Is the CCSD density matrix that of any state? S₂O with S–O at 2.3 Å, (12e, 9o)

The model geometry is C2v, with these bond lengths in Å: each S–O 1.62. Angle: S1–O–S2 129°. From there S1–O and S2–O are set to 2.3 Å, the pieces moving rigidly. H is the Coulomb Hamiltonian of 12 electrons in the 9 natural orbitals of a ¹A₁ CASSCF/cc-pVDZ solution, with 14 inner orbitals (7 a₁, 1 a₂, 1 b₁, 5 b₂) kept full. This finite model is defined by its integrals in double precision, and its lower bounds say nothing about the continuum.

Orbitals (C2v labels; main atomic weights):
1 (b₂): mainly s; S 3s 98%
2 (a₁): mainly s; S 3s 53%, O 2s 43%
3 (b₁): O 2pπ
4 (b₂): σ(S–O); O 2p 56%, S 3p 43%
5 (a₁): σ(S–O); O 2p 60%, S 3p 39%
6 (a₂): nonbonding π; S 3p 100%
7 (b₁): π*(S–O); S 3p 94%
8 (a₁): σ*(S–O); S 3p 59%, O 2p 38%
9 (b₂): σ*(S–O); S 3p 57%, O 2p 42%

The determinant Φ with occupations |222222000⟩ lies at −869.4353 hartree. E is H's lowest singlet eigenvalue, in millihartree (mEh) from there, and −E will be called the correlation energy. Which positivity conditions do the CCSD moments break, and does that take the CCSD energy below E?

Energy bounds are rounded outwards (lower ones down, upper ones up), and the Hartree–Fock, MP2, CCSD and CCSD(T) energies towards E. The bounds' gaps, and the percentages that follow, come from the printed numbers.

⟨H⟩ is linear in the one- and two-electron density matrices (the moments), so its minimum under conditions that every state obeys is a lower bound, here certified in interval arithmetic. The minimizing moments are called the optimum. With annihilators a, occupations n = a†a and their total N, ⟨B†B⟩ ≥ 0 for any linear combination B of monomials aa (D), a†a† (Q) or a†a (G). For aaa (T1) or a†aa (T2), the three-electron terms cancel in ⟨B†B + BB†⟩ ≥ 0. The moments are spin-invariant, and obey the sum rules ⟨X(N − 12)⟩ = ⟨XS_z⟩ = 0 for X = 1 or a†a.

Full CI (666 ¹A₁ functions) gives a state Ψ with the leading weights |222222000⟩ 0.385, |222220200⟩ 0.274, |222112011⟩ 0.046, |222110211⟩ 0.044, |222202020⟩ 0.040, |222200220⟩ 0.037. Another singlet lies only about 51 mEh higher, so an optimum may resemble a mixture of states more than Ψ. Ψ proves E ≤ −365.61 and is numerically exact, so a lower bound's gap to that is its own slack. MP2, CCSD (iterated from the CISD amplitudes) and CCSD(T) are floating-point values for the same H, on the restricted Hartree–Fock solution that Φ relaxes to. Its HOMO–LUMO gap is 0.32 hartree. In mEh from Φ, it lies at −85.49, MP2 at −130.31, CCSD at −315.20 and CCSD(T) at −372.26. Counted from Hartree–Fock, as is usual, the correlation energy would be only 280.12 mEh, and the shares of −E below would be 1.3 times as large.

The CCSD moments are symmetrized matrix elements between its left (Λ) and right states. They obey the sum rules and give its energy, but since the two states differ, squares need not be positive. Like the optima, they are uncertified. In this selection, n with no arrow counts both spins, and S is an orbital's spin.
rounded mean of | Ψ | CCSD | DQG+T1+T2 | DQG
n₁ | 1.998 | 1.997 | 1.998 | 1.996
n₂ | 1.996 | 1.996 | 1.996 | 1.995
n₃ | 1.956 | 1.661 | 1.924 | 1.810
n₄ | 1.716 | 1.785 | 1.720 | 1.746
n₅ | 1.630 | 1.821 | 1.625 | 1.650
n₆ | 1.145 | 1.738 | 1.185 | 1.227
n₇ | 0.897 | 0.540 | 0.869 | 0.822
n₈ | 0.376 | 0.253 | 0.397 | 0.454
n₉ | 0.285 | 0.209 | 0.286 | 0.299
a†₇↑a†₇↓a₆↓a₆↑ | −0.444 | −0.038 | −0.419 | −0.410
a†₈↑a†₈↓a₅↓a₅↑ | −0.253 | −0.085 | −0.249 | −0.235
a†₉↑a†₉↓a₄↓a₄↑ | −0.198 | −0.096 | −0.200 | −0.239
S₈·S₉ | −0.069 | −0.018 | −0.067 | −0.060
S₄·S₅ | −0.068 | −0.006 | −0.064 | −0.055

An eigenvalue is the least value of a condition's mean square over B with coefficients of norm 1. For the CCSD moments:
condition | eigenvalue | its operator B
D | −0.086 | 0.65 a₇↓a₇↑ + 0.47 a₃↓a₃↑ + 0.42 a₇↓a₃↑ − 0.42 a₇↑a₃↓ + …
Q | −0.064 | 0.76 a†₃↑a†₃↓ + 0.45 a†₇↑a†₇↓ − 0.27 a†₃↑a†₇↓ + 0.27 a†₃↓a†₇↑ + 0.21 a†₄↑a†₄↓ + …
G | −0.15 | 0.50 a†₃↑a₇↑ + 0.50 a†₃↓a₇↓ + 0.33 a†₅↑a₈↑ + 0.33 a†₅↓a₈↓ + 0.28 a†₄↑a₉↑ + …
T1 | −0.12 | 0.49 a₇↓a₇↑a₅↑ + 0.47 a₈↑a₃↓a₃↑ + 0.37 a₅↑a₃↓a₃↑ − 0.36 a₇↓a₅↑a₃↑ + 0.34 a₇↑a₅↑a₃↓ + …
T2 | −0.21 | 0.41 n₃↑a₇↑ + 0.35 a†₃↓a₇↓a₇↑ − 0.32 a†₃↓a₇↓a₃↑ − 0.27 n₇↑a₃↑ − 0.26 a†₅↓a₈↓a₃↑ + …

CCSD violates D, for example on orbitals 3 [O 2pπ] and 7 [π*(S–O)]. Take B₁ = a₃↓a₃↑, B₂ = a₇↓a₃↑ and B₃ = a₇↓a₇↑.
rounded mean of | Ψ | CCSD
B₁†B₁ = n₃↑n₃↓ | 0.958 | 0.695
B₂†B₂ = n₃↑n₇↓ | 0.439 | 0.197
B₃†B₃ = n₇↑n₇↓ | 0.405 | 0.092
B₁†B₂ = n₃↑a†₃↓a₇↓ | −0.003 | −0.275
B₁†B₃ = a†₃↑a†₃↓a₇↓a₇↑ | −0.017 | −0.201
B₂†B₃ = n₇↓a†₃↑a₇↑ | 0.003 | −0.021
For B = B₁ + B₂ + 2B₃, the last column gives ⟨B†B⟩ = 0.695 + 0.197 + 4×0.092 − 2×0.275 − 4×0.201 − 4×0.021 = −0.178, against 2.955 in Ψ.

CCSD violates Q, for example on orbitals 3 [O 2pπ] and 7 [π*(S–O)]. Take B₁ = a†₇↑a†₇↓ and B₂ = a†₃↑a†₃↓.
rounded mean of | Ψ | CCSD
B₁†B₁ = (1−n₇↑)(1−n₇↓) = 1 − n₇↑ − n₇↓ + n₇↑n₇↓ | 0.509 | 0.552
B₂†B₂ = (1−n₃↑)(1−n₃↓) = 1 − n₃↑ − n₃↓ + n₃↑n₃↓ | 0.002 | 0.035
B₁†B₂ = a₇↓a₇↑a†₃↑a†₃↓ = a†₃↑a†₃↓a₇↓a₇↑ | −0.017 | −0.201
In the last column the cross term's size exceeds the Cauchy–Schwarz limit √(0.552×0.035) = 0.139. For B = B₁ + 2B₂, ⟨B†B⟩ = 0.552 + 4×0.035 − 4×0.201 = −0.112, against 0.449 in Ψ.

CCSD violates G, for example on orbitals 3 [O 2pπ] and 7 [π*(S–O)]. Take B₁ = n₃↑, B₂ = a†₇↓a₃↓ and B₃ = a†₃↑a₇↑.
rounded mean of | Ψ | CCSD
B₁†B₁ = n₃↑ | 0.978 | 0.830
B₂†B₂ = n₃↓(1−n₇↓) = n₃↓ − n₃↓n₇↓ | 0.550 | 0.698
B₃†B₃ = (1−n₃↑)n₇↑ = n₇↑ − n₃↑n₇↑ | 0.020 | 0.138
B₁†B₂ = n₃↑a†₇↓a₃↓ | −0.003 | −0.275
B₁†B₃ = a†₃↑a₃↑a†₃↑a₇↑ = a†₃↑a₇↑ | 0.000 | −0.233
B₂†B₃ = a†₃↓a₇↓a†₃↑a₇↑ = a†₃↑a†₃↓a₇↓a₇↑ | −0.017 | −0.201
For B = B₁ + B₂ + 2B₃, the last column gives ⟨B†B⟩ = 0.830 + 0.698 + 4×0.138 − 2×0.275 − 4×0.233 − 4×0.201 = −0.206, against 1.534 in Ψ.

CCSD violates T1, for example on orbitals 3 [O 2pπ], 5 [σ(S–O)] and 7 [π*(S–O)]. Take B₁ = a₅↑a₃↓a₃↑, B₂ = a₇↓a₅↑a₃↑ and B₃ = a₇↓a₇↑a₅↑ (braces are anticommutators).
rounded mean of | Ψ | CCSD
{B₁†, B₁} = n₃↑n₃↓n₅↑ + (1−n₃↑)(1−n₃↓)(1−n₅↑) = 1 − n₃↑ − n₃↓ − n₅↑ + n₃↑n₃↓ + n₃↑n₅↑ + n₃↓n₅↑ | 0.790 | 0.668
{B₂†, B₂} = n₃↑n₅↑n₇↓ + (1−n₃↑)(1−n₅↑)(1−n₇↓) | 0.356 | 0.147
{B₃†, B₃} = n₅↑n₇↑n₇↓ + (1−n₅↑)(1−n₇↑)(1−n₇↓) | 0.403 | 0.067
{B₁†, B₂} = −[n₃↑n₅↑ − (1−n₃↑)(1−n₅↑)]a†₃↓a₇↓ = (1 − n₃↑ − n₅↑)a†₃↓a₇↓ | 0.017 | 0.263
{B₁†, B₃} = [n₅↑ + (1−n₅↑)]a†₃↑a†₃↓a₇↓a₇↑ = a†₃↑a†₃↓a₇↓a₇↑ | −0.017 | −0.201
{B₂†, B₃} = −[n₅↑n₇↓ − (1−n₅↑)(1−n₇↓)]a†₃↑a₇↑ = (1 − n₅↑ − n₇↓)a†₃↑a₇↑ | 0.007 | −0.006
For B = B₁ − B₂ + 2B₃, the last column gives ⟨B†B + BB†⟩ = 0.668 + 0.147 + 4×0.067 − 2×0.263 − 4×0.201 + 4×0.006 = −0.223, against 2.628 in Ψ.

CCSD violates T2, for example on orbitals 1 [mainly s], 3 [O 2pπ] and 7 [π*(S–O)]. Take B₁ = a†₁↓a₇↓a₇↑ and B₂ = a†₁↓a₃↓a₃↑.
rounded mean of | Ψ | CCSD
{B₁†, B₁} = (1−n₁↓)n₇↑n₇↓ + n₁↓(1−n₇↑)(1−n₇↓) = n₁↓ − n₁↓n₇↑ − n₁↓n₇↓ + n₇↑n₇↓ | 0.509 | 0.552
{B₂†, B₂} = (1−n₁↓)n₃↑n₃↓ + n₁↓(1−n₃↑)(1−n₃↓) | 0.003 | 0.035
{B₁†, B₂} = [(1−n₁↓) + n₁↓]a†₇↑a†₇↓a₃↓a₃↑ = a†₇↑a†₇↓a₃↓a₃↑ | −0.017 | −0.201
In the last column the cross term's size exceeds the Cauchy–Schwarz limit √(0.552×0.035) = 0.139. For B = B₁ + 2B₂, ⟨B†B + BB†⟩ = 0.552 + 4×0.035 − 4×0.201 = −0.112, against 0.453 in Ψ.

The lower bounds L are:
conditions | L | gap over −E | seconds
DQ | −1531.69 | 319% | 0.1
DQG | −393.93 | 7.7% | 0.2
DQG+T1 | −382.08 | 4.5% | 0.5
DQG+T1+T2 | −370.07 | 1.2% | 5.1
Each comes with an identity ⟨H⟩ − L = a sum of squares, which holds for any moments that obey the sum rules. Split by condition, the certificates found give, in mEh:
certificate | moments | D | Q | G | T1 | T2 | rounding | ⟨H⟩ − L
DQ | Ψ | 37.99 | 1128.08 | – | – | – | 0.01 | 1166.08
DQ | CCSD | 46.58 | 1169.90 | – | – | – | 0.01 | 1216.49
DQG | Ψ | 0.40 | 9.16 | 18.74 | – | – | 0.02 | 28.32
DQG | CCSD | 1.02 | 15.76 | 61.94 | – | – | 0.01 | 78.73
DQG+T1 | Ψ | 0.00 | 4.46 | 6.79 | 5.21 | – | 0.01 | 16.47
DQG+T1 | CCSD | 0.00 | 5.13 | 30.35 | 31.39 | – | 0.01 | 66.88
DQG+T1+T2 | Ψ | 0.00 | 0.26 | 0.08 | 0.25 | 3.86 | 0.01 | 4.46
DQG+T1+T2 | CCSD | 0.00 | 6.04 | 0.52 | 2.08 | 46.22 | 0.01 | 54.87

CCSD is at least 50.41 mEh above E (about 14% of −E), although no state has its moments. Only DQG+T1+T2 shows that CCSD(T) is below E, and puts it at least 2.19 mEh below (about 0.60% of −E). MP2 is at least 235.30 mEh above E (about 64% of −E).